Heat-bath dynamics of proper 5-colourings of a path

Each site of an infinite chain has one of the colours a, b, c, d, e. There may be no pair of equal neighbours. A configuration's weight has a factor 2 for each a. At rate 1 each site is redrawn given all the others. Bound the generator's gap Δ in equilibrium.

All bounds are rounded outwards (lower ones down, upper ones up). The percentage width comes from the printed bounds, as does the percentage after “at least”, which is rounded down.

Minus the generator is H = Σhᵢ, with projectors hᵢ = 1 − (conditional average over site i). In each context, with a dot for that site, the odds of a:b:c:d:e are
0:1:1:1:1 in a·a
0:0:1:1:1 in a·b b·a
0:1:0:1:1 in a·c c·a
0:1:1:0:1 in a·d d·a
0:1:1:1:0 in a·e e·a
2:0:1:1:1 in b·b
2:0:0:1:1 in b·c c·b
2:0:1:0:1 in b·d d·b
2:0:1:1:0 in b·e e·b
2:1:0:1:1 in c·c
2:1:0:0:1 in c·d d·c
2:1:0:1:0 in c·e e·c
2:1:1:0:1 in d·d
2:1:1:0:0 in d·e e·d
2:1:1:1:0 in e·e
The moves connect all fillings of 2 or more sites, so only constants are invariant.

Path coupling gives Δ ≥ κ if a one-site difference between two copies always heals faster, by κ, than it spreads. The same update rule extends to forbidden configurations, so the copies may pass through those. The difference heals at rate 1, and spreads at the total variation by which it shifts a neighbour's law. When the site beyond is a, b, c, d, e, that is:
difference | either side | worst total
a/b | 1/4, 2/5, 1/2, 1/2, 1/2 | 1
a/c | 1/4, 1/2, 2/5, 1/2, 1/2 | 1
a/d | 1/4, 1/2, 1/2, 2/5, 1/2 | 1
a/e | 1/4, 1/2, 1/2, 1/2, 2/5 | 1
b/c | 1/3, 1/5, 1/5, 1/4, 1/4 | 2/3
b/d | 1/3, 1/5, 1/4, 1/5, 1/4 | 2/3
b/e | 1/3, 1/5, 1/4, 1/4, 1/5 | 2/3
c/d | 1/3, 1/4, 1/5, 1/5, 1/4 | 2/3
c/e | 1/3, 1/4, 1/5, 1/4, 1/5 | 2/3
d/e | 1/3, 1/4, 1/4, 1/5, 1/5 | 2/3
So κ = 1 − 1 = 0, which fails.

H² is H plus anticommutators, and only nearby ones can be negative. They obey {hᵢ,hⱼ} ≥ −c(hᵢ + hⱼ), with c the largest canonical correlation below 1 between the two sites, given the rest. The leading cases, one for each nonzero value:
context | joint weights | c²
a··a | [[0,0,0,0,0], [0,0,1,1,1], [0,1,0,1,1], [0,1,1,0,1], [0,1,1,1,0]] | 1/9
a··b | [[0,0,0,0,0], [2,0,1,1,1], [2,0,0,1,1], [2,0,1,0,1], [2,0,1,1,0]] | (120x − 1)(12x − 1)² = 0, x = 1/12
b··b | [[0,0,2,2,2], [0,0,0,0,0], [2,0,0,1,1], [2,0,1,0,1], [2,0,1,1,0]] | (16x − 1)²(4x − 1) = 0, x = 1/4
b··c | [[0,2,0,2,2], [0,0,0,0,0], [2,1,0,1,1], [2,1,0,0,1], [2,1,0,1,0]] | (16x − 1)(3600x² − 849x + 4) = 0, x = 0.231
So c ≤ 1/2: H² ≥ (1 − 2c)H just fails.

The transfer matrix on a, b, c, d, e is [[0,1,1,1,1], [2,0,1,1,1], [2,1,0,1,1], [2,1,1,0,1], [2,1,1,1,0]]. From (x + 1)³(x² − 3x − 8) = 0 its top eigenvalue is (3 + √41)/2, with left vector (1, 0.5877, 0.5877, 0.5877, 0.5877) and right (1, 1.175, 1.175, 1.175, 1.175). Unrounded, these give P(a) = 0.266, P(b) = 0.184, P(c) = 0.184, P(d) = 0.184, P(e) = 0.184, which add up to 1 before rounding.

Upper bounds. A test function Σₓe^(ikx)uₓ gives Δ ≤ f/S, its Dirichlet form over its variance, per site. Below, [w] is 1 where the string w occurs and 0 elsewhere. For u = [ab] at k = π, f sums probability × rate × |change|² over one direction of each move that contributes: a(c→b)a 0.0240437 × 1/4 × 1; a(c→b)d 0.0141304 × 1/3 × 1; a(c→b)e 0.0141304 × 1/3 × 1; a(d→b)a 0.0240437 × 1/4 × 1; a(d→b)c 0.0141304 × 1/3 × 1; a(d→b)e 0.0141304 × 1/3 × 1; a(e→b)a 0.0240437 × 1/4 × 1; a(e→b)c 0.0141304 × 1/3 × 1; a(e→b)d 0.0141304 × 1/3 × 1; b(c→a)b 0.00830435 × 2/5 × 1; b(d→a)b 0.00830435 × 2/5 × 1; b(e→a)b 0.00830435 × 2/5 × 1; c(d→a)b 0.00830435 × 1/2 × 1; c(e→a)b 0.00830435 × 1/2 × 1; d(c→a)b 0.00830435 × 1/2 × 1; d(e→a)b 0.00830435 × 1/2 × 1; e(c→a)b 0.00830435 × 1/2 × 1; e(d→a)b 0.00830435 × 1/2 × 1. S is the Fourier sum of the covariances at all distances, and both come from unrounded values. The best few distinct bounds from each length of string, with k the best multiple of π/2 or π/3 for each u:
u | mean | covariance at distance 0, 1, … | k | S | f | Δ ≤
[a] | 0.266 | 0.195, −0.0706, 0.0256 | π | 0.4165 | 0.1395 | 0.335
[b] | 0.184 | 0.150, −0.0337, 0.00783 | π | 0.2381 | 0.1319 | 0.554
[a] − [b] | 0.0822 | 0.443, −0.140, 0.0462 | π | 0.863 | 0.341 | 0.396
[b] − [c] | 0 | 0.367, −0.0781, 0.0166 | π | 0.565 | 0.328 | 0.581
[ab] | 0.0664 | 0.0620, −0.00441, 0.00160 | π | 0.075855 | 0.081172 | 1.08
[bc] | 0.0390 | 0.0375, −0.00152, 0.000242 | π | 0.0411 | 0.0570 | 1.39
Optimizing u on 2, 3, 4 sites (15, 60, 240 parameters, 0.3 s) gives Δ ≤ 0.335, 0.319, 0.319 at k = π.

Lower bounds. Let εₘ be the least nonzero level of m consecutive terms with the worst fixed boundary. Terms more than 1 apart commute, so their products are ≥ 0, and ‖h‖ ≤ 1. Squaring the block and adding its translates, as Knabe did, then gives Δ ≥ (mεₘ − 1)/(m − 1). Gosset and Mozgunov's weights j(m + 1 − j) on the terms give (25/21)(ε₄ − 1/5) at m = 4. A semidefinite program also finds a γ for which H² − γH splits into positive m-term pieces and positive distant products, so Δ ≥ γ.
m | largest matrix | εₘ ≥ | that boundary | Knabe | Gosset–Mozgunov | unknowns in the program | γ | seconds
2 | 13 | 1/2 | b…b | none | none | 90 | none | 0.09
3 | 52 | 0.4353 | b…c | 0.152 | 0.187 | 1890 | 0.290 | 3
4 | 205 | 0.3977 | b…b | 0.196 | 0.235 | – | not run | 0.5

So 0.290 ≤ Δ ≤ 0.319, a width of 9.1% of the upper bound. The level ε₄ exceeds Δ by at least 24%.